The saturation field of the Kondo lattice model on the two-leg ladder

Spin-½ electrons move on an infinite one-dimensional lattice with sites A and B in each cell. Each site i also has a localized spin ½, labelled i′. Each cell's bonds, with the far end's cell offset in brackets, are of two types:
  α (legs): A–A(1), B–B(1), with t = 1
  β (rungs): A–B, with t = 0.5
Each site has three bonds.

  H = −Σ_bonds t T_ij + Σ_sites J_K S_i·S_i′,

with T_ij = Σ_σ (c†_iσ c_jσ + h.c.) and S_i the spin at i. Here J_K = −2. There is n = 1 electron per site. A field adds −ω times the total Sᶻ. What is the least ω = ω_c at which the state with all spins up is a ground state?

Bounds are rounded outwards (lower ones down, upper ones up), and Lanczos's values of Δ up; a tiny safety margin can shift even round values. Percentages come from the printed bounds.

A lower bound on ω_c. The polarized state cannot hop, and is an eigenstate of H with energy −0.5 per site. If one flipped spin changes H by Δ, a dilute gas of them wins for ω < −Δ. Apply 4 S⁻_A + S⁻_A′ − 4 S⁻_B − S⁻_B′, summed over the cells R with phase exp(ikR) at k = π. Lanczos's recursion from this state has the diagonal elements 9/17, 7289/5049, ≈0.59018, ≈1.3770, ≈0.66644 and squared couplings 2673/289, ≈7.0539, ≈7.7030, ≈5.9016. Numbers marked ≈ are rounded from exact fractions, which the later steps use. Two vectors give Δ ≤ −2.0888, and further ones −3.0624, −3.5537 and −3.7563.
A larger basis has every configuration, up to translation, that H reaches in a few steps from a flip within one site. With 98 of them, the lowest Δ is about −0.414 at k = 0, −1.068 at π/6, −2.001 at π/3, −2.818 at π/2, −3.446 at 2π/3, −3.841 at 5π/6 and −3.976 at π. At k = π the proved bounds are:
steps | configurations | ω_c is at least
1 | 10 | 2.1622
2 | 18 | 3.1840
3 | 26 | 3.5899
4 | 34 | 3.7603
6 | 50 | 3.8927
9 | 74 | 3.9544
12 | 98 | 3.9762
The flip can also fall apart. A hole at k = π changes H by at most −2.0000, and a distant down electron at k = 0 by at most −2.0000, so ω_c ≥ 4, which is better.

An upper bound. Spread the terms of one cell of H − ωSᶻ over equivalent places in a cluster operator h, or in several (I, II, …). The whole is then a positive sum of symmetric copies of these, so if all spins up is lowest in each, it is an exact ground state. The table has the least ω for which this was proved, with each type of term's total shared equally and with the shares optimized. In equal sharing, each of several clusters counts once for every symmetric copy that it has per cell. All sites are equivalent. Sites are named by position, so B1 is site B of cell 1.
row | sites | bonds | equal weights | optimized | excess over 4 | seconds
(a) | A0 A1; A0 B0 | 1α; 1β | 5.083 | 4.100 | 2.5% | 0.2
(b) | A0 B0 A1 | 1α 1β | 5.261 | 4.068 | 1.7% | 0.2
(c) | A0 B0 A1 B1 | 2α 2β | 4.052 | 4.052 | 1.3% | 0.5
(d) | A0 A1 B1 A2 | 2α 1β | 5.059 | 4.051 | 1.3% | 0.7

Row (a), with sites numbered from 1 as listed, has bonds α 12 in I and β 12 in II. At ω = 4.1, take
  h on I = −2 T_12 − 3.012(S_1·S_1′ + S_2·S_2′)/2 − 6.645(Sᶻ_1 + Sᶻ_2)/2 − 6.163(Sᶻ_1′ + Sᶻ_2′)/2.
  h on II = −0.5 T_12 − 0.988(S_1·S_1′ + S_2·S_2′)/2 − 1.555(Sᶻ_1 + Sᶻ_2)/2 − 2.037(Sᶻ_1′ + Sᶻ_2′)/2.
All spins up has −7.157 and −2.043. With Sᶻ lower by ½, 1, 3/2, … the lowest levels exceed that by about 0.04, 0.0009, 3.19, 3.00, 6.35, 6.17, 9.52, 12.81 on I; 0.01, 0.0001, 0.91, 0.98, 1.86, 2.02, 2.83, 3.59 on II. So ω_c ≤ 4.1.

Row (b) has bonds α 13, β 12. At ω = 4.07, take
  h = −2 T_13 − 0.5 T_12 − 2.652 S_1·S_1′ − 1.348 S_3·S_3′ − 3.808 Sᶻ_1 − 0.959 Sᶻ_2 − 3.373 Sᶻ_3 − 5.402 Sᶻ_1′ − 0.002 Sᶻ_2′ − 2.736 Sᶻ_3′.
All spins up has −9.14. The levels exceed that by about 0.02, 0.002, 0.02, 0.004, 0.68, 1.33, 3.41, 3.97, 7.92, 9.41, 12.94, 16.28. So ω_c ≤ 4.07. The table's 4.068 has a separate certificate, not shown, with less rounded coefficients.

Result: 4 ≤ ω_c ≤ 4.051. So no larger complex can lie more than 0.051 per flip below the best of the trial states. The upper bound comes from row (d), by a separate certificate that is not shown.